Lower bounds from spin-reflection positivity for an acyclic C₉H₁₁ non-Kekulé triradical in the Pariser–Parr–Pople model

The molecule is C₉H₁₁, with the SMILES [CH2]C([CH2])=CC([CH2])=CC=C. Its nine carbons, numbered in that order, have one π orbital each, and the eight bonds are 1–2–3, 4–5–6, 7–8–9, 2–4 and 5–7. The Hamiltonian is H = −t Σ hᵢⱼ + U Σ nᵢ↑nᵢ↓ + Σ Vᵢⱼ(nᵢ − 1)(nⱼ − 1), where hᵢⱼ = Σσ (c†ᵢσ cⱼσ + h.c.) hops along a bond. Here t = 2.4 eV and U = 11.26 eV. The geometry is idealized as flat, with bonds of 1.4 Å and 120° angles; 1–2–4–5, 2–4–5–7, 4–5–7–8 and 5–7–8–9 are trans. The last sum has each pair of atoms once. At r Å apart, Vᵢⱼ is Ohno's form U/√(1 + (Ur/14.4)²) rounded to 0.01 eV, which at the shortest distances gives 7.59 eV at 1.40 Å, 5.25 eV at 2.425 Å and 4.68 eV at 2.80 Å.

E(M) is the lowest energy of this finite lattice model with nine π electrons and Sᶻ = M, that is, with total spin at least M. We certify these energies and the spin gap.

Bounds are rounded outwards (lower ones down, upper ones up), unless marked ≈. Differences and percentages come from the printed numbers, and errors marked < are rounded up.

Atoms 1, 3, 4, 6, 7 and 9 form one sublattice, against three in the other, and we start from half the difference, M = 3/2. Exchange particles and holes for the down spins, with a sign on one sublattice. A state becomes an 84×84 matrix W, indexed by the occupations a of six up electrons and b of six down holes. H acts as L(W) = TW + WT + D∘W, where T is the spinless hopping, ∘ multiplies entries, and D(a, b) = ½Σᵢⱼ Vᵢⱼ(aᵢ − bᵢ)(aⱼ − bⱼ) with Vᵢᵢ = 11.26 eV. Moving one electron from atom 1 to 2 costs D = 11.26 − 7.59 = 3.67 eV. The matrix V has no eigenvalue below 1.97 eV, so the cross term −a·Vb is minus a Gram matrix.

Replacing a Hermitian W by |W| can't raise that term and changes no other, so some lowest state has W₀ ⪰ 0 (Lieb). If W ≻ 0 and L(W) ⪰ eW, then E(3/2) tr(W₀W) = tr(W₀L(W)) ≥ e tr(W₀W). This matrix form of Barta's bound needs only 84×84 factorizations for 7,056 amplitudes. The Hückel levels are ±4.946, ±3.836, ±2.627 and 0 (three times) eV. W = 1 has L(W) = 2T, so the lowest six give e ≈ 2×(−11.409) = −22.818 eV. The best determinant found gives −15.57356 eV and a converged Lanczos vector −16.28464 eV. Errors below are measured from the latter, as shares of the correlation energy between the two, 0.71108 eV.

The matrix exp(−βT) is a projected spin-density-wave state, and multiplying its entries by exp(−gD), a Jastrow factor, keeps it positive (β and g are in 1/eV). With tr W² = 1 and δ = 10⁻⁷ added to the diagonal, the largest e and the Rayleigh quotient bracket E(3/2) (a dash is below −100):

β | g = 0 | g = 0.02 | g = 0.05 | g = 0.07 | g = 0.1
0.3 | [−22.5, −14.1] | [−18.0, −13.9] | [−17.6, −13.4] | [−17.7, −13.1] | [−18.1, −12.4]
0.5 | [–, −15.2] | [−53, −15.38] | [−19.5, −15.42] | [−17.02, −15.32] | [−17.19, −15.0]
0.7 | [–, −15.2] | [−92, −15.61] | [−29, −15.90] | [−18.5, −15.96] | [−17.21, −15.86]
1.5 | [–, −14.8] | [–, −15.36] | [−48, −15.87] | [−35, −16.07] | [−26.3, −16.18]
3 | [–, −14.8] | [–, −15.30] | [−72, −15.83] | [−59, −16.04] | [−54, −16.16]
10 | [–, −14.8] | [–, −15.30] | [–, −15.83] | [–, −16.04] | [–, −16.16]

The best lower bound here, at β = 0.5 and g = 0.07, errs by 103%, and the best upper bound, at β = 1.5 and g = 0.1, by 15%. The latter state's own lower bound is worse than that of W = 1. Lanczos vectors grown from W = 1 needn't be positive, so δ is tuned for their lower bounds.

steps | least eigenvalue of W | δ | E(3/2) ≥ | error | E(3/2) ≤ | error
4 | −0.04 | 0.1 | −18.08 | 252% | −13.643 | 371%
8 | −0.01 | 0.1 | −17.01 | 102% | −16.201 | 12%
12 | −0.001 | 0.01 | −16.74 | 64% | −16.2834 | 0.17%
16 | −10⁻⁴ | 0.003 | −16.78 | 70% | −16.28458 | 0.0084%
24 | −3×10⁻⁶ | 10⁻⁴ | −16.2899 | 0.74% | −16.28464 | <0.002%

After 70 Lanczos steps, W's eigenvalues begin 0.955, 0.170, 0.128, 0.111 and 0.088. With δ = 10⁻⁷ it proves −16.28467 ≤ E(3/2) ≤ −16.28464 eV, in 0.07 s. Other sectors go the same way.

M | size of W | free electrons | E(M) ≥ | E(M) ≤ | E(M) − E(M − 1)
1/2 | 126 | −22.818 | −16.2847 | −16.2846 | –
3/2 | 84 | −22.818 | −16.2847 | −16.2846 | [−0.0001, 0.0001]
5/2 | 36 | −17.564 | −12.2961 | −12.2960 | [3.9885, 3.9887]
7/2 | 9 | −9.892 | −6.7288 | −6.7287 | [5.5672, 5.5674]
9/2 | 1 | 0.000 | 0.0000 | 0.0000 | [6.7287, 6.7288]

So E(3/2) belongs to a quartet, no state lies more than 0.0001 eV below it, and the lowest state of higher spin is 3.9885 to 3.9887 eV above it, against 5.254 eV for free electrons.